Frustrating spins 1/2 and 3/2 on a 9-site fragment of the face-centred cubic lattice

Sites 1, 3, 5, 7, 8 have spin s = 3/2; sites 2, 4, 6, 9 have spin s = 1/2. H = Σ J Sᵢ·Sⱼ over 13 bonds:
J = 1 on 1–2, 1–4, 2–5, 3–4, 3–6, 4–5, 6–7, 6–8, 7–9, 8–9
J = x on 1–5, 4–6, 7–8
As x rises from 0, bound the first point x* at which the ground state's total spin changes.

Bounds are rounded outwards (lower ones down, upper ones up), and the intercepts and slopes of the states' lines are rounded up. Percentages come from the printed bounds.

Write H = A + xB. For x ≤ 0, Lieb–Mattis applies to the sublattices {1,3,5,7,8} and {2,4,6,9}, of spins 5×3/2 = 15/2 and 4×1/2 = 2, so S = 11/2. Let E be the lowest energy with S = 11/2, and F that of the other 9 sectors. Certified diagonalization (0.3 s) gives, at x = 0:
S | multiplets | energy ≥ | slope ⟨B⟩ ≤
3/2 | 458 | −8.529 | 4.452
5/2 | 512 | −8.782 | 4.505
7/2 | 448 | −9.014 | 4.562
9/2 | 320 | −9.231 | 4.623
11/2 | 187 | −9.437 | 4.686
13/2 | 88 | −6.090 | 4.698
15/2 | 32 | −2.699 | 4.644
17/2 | 8 | 2.232 | 4.751
The 2 sectors left out have energy ≥ −8.219.

Split B into solvable pieces:
  S₁·S₅ ≥ −(3/2)×(3/2 + 1) = −3.75; likewise S₇·S₈
  S₄·S₆ ≥ −(1/2)×(1/2 + 1) = −0.75
So B ≥ −2×3.75 − 0.75 = −8.25. By Weyl, F ≥ −9.231 − 8.25x while E's state at x = 0 gives E ≤ −9.436 + 4.686x, so x* ≥ 0.205/12.936 ≥ 0.0158.

E and F are concave, so they lie above their chords and below their states' lines ⟨A⟩ + x⟨B⟩. The spin holds while one of E's lines is under F's chords, and has changed once one of F's lines is under E's chords. A coarse scan first finds the spin changed at x = 0.5, so start there.
x = 0.5: E ≥ −7.098 with line −9.433 + 4.673x, and F ≥ −8.061 (S = 7/2) with line −7.393 − 1.334x.
  −9.436 + 4.686x minus F's chord is −0.205 at 0 and 0.968 at 0.5, so x* ≥ 0.5×0.205/1.173 ≥ 0.087.
  −7.393 − 1.334x minus E's chord is 2.044 at 0 and −0.962 at 0.5, so x* ≤ 0.5×2.044/3.006 ≤ 0.34.
x = 0.2: E ≥ −8.501 with line −9.436 + 4.681x, and F ≥ −8.308 (S = 9/2) with line −9.229 + 4.614x.
  [0, 0.2] is safe: at worst, at 0.2, −8.499 < −8.308.
  −9.436 + 4.681x minus F's chord is −0.1918 at 0.2 and 0.9655 at 0.5, so x* ≥ 0.2 + 0.3×0.1918/1.1573 ≥ 0.249.
x = 0.3: E ≥ −8.033 with line −9.435 + 4.679x, and F ≥ −7.913 (S = 9/2) with line −8.414 + 1.674x.
  [0.2, 0.3] is safe: at worst, at 0.3, −8.031 < −7.913.
  −9.436 + 4.681x minus F's chord is −0.1187 at 0.3 and 0.9655 at 0.5, so x* ≥ 0.3 + 0.2×0.1187/1.0842 ≥ 0.321.
x = 0.35: E ≥ −7.7985 with line −9.4352 + 4.6767x, and F ≥ −7.8609 (S = 7/2) with line −7.3957 − 1.3287x.
  −9.4352 + 4.6767x minus F's chord is −0.11919 at 0.3 and 0.062545 at 0.35, so x* ≥ 0.3 + 0.05×0.11919/0.181735 ≥ 0.3327.
  −7.3957 − 1.3287x minus E's chord is 0.23869 at 0.3 and −0.062245 at 0.35, so x* ≤ 0.3 + 0.05×0.23869/0.300935 ≤ 0.3397.
x = 0.335: E ≥ −7.8686 with line −9.4353 + 4.6771x, and F ≥ −7.854 (S = 9/2) with line −8.4144 + 1.6729x.
  [0.3, 0.335] is safe: at worst, at 0.335, −7.868 < −7.854.
  −9.4352 + 4.6767x minus F's chord is −0.0145055 at 0.335 and 0.062545 at 0.35, so x* ≥ 0.335 + 0.015×0.0145055/0.0770505 ≥ 0.3378.
x = 0.34: E ≥ −7.8452 with line −9.4353 + 4.677x, and F ≥ −7.8476 (S = 7/2) with line −7.3958 − 1.3283x.
  −9.4352 + 4.6767x minus F's chord is −0.0145055 at 0.335 and 0.002478 at 0.34, so x* ≥ 0.335 + 0.005×0.0145055/0.0169835 ≥ 0.3392.

So 0.3392 ≤ x* ≤ 0.3397. The width is 0.15% of the lower end, and Weyl's bound reached 4.7% of that end. To first order in x, S = 9/2 would cross at (−9.231 + 9.437)/(4.686 − 4.623) ≈ 3.27. Classical spins start to cant near 0.333. Further diagonalization finds a ground state with S = 7/2 at x = 0.341 and 0.5; S = 3/2 at x = 1; S = 1/2 or 3/2 (tied to rounding) at x = 1.5 and 2; S = 1/2, 3/2 or 5/2 (tied to rounding) at x = 3, 5 and 10.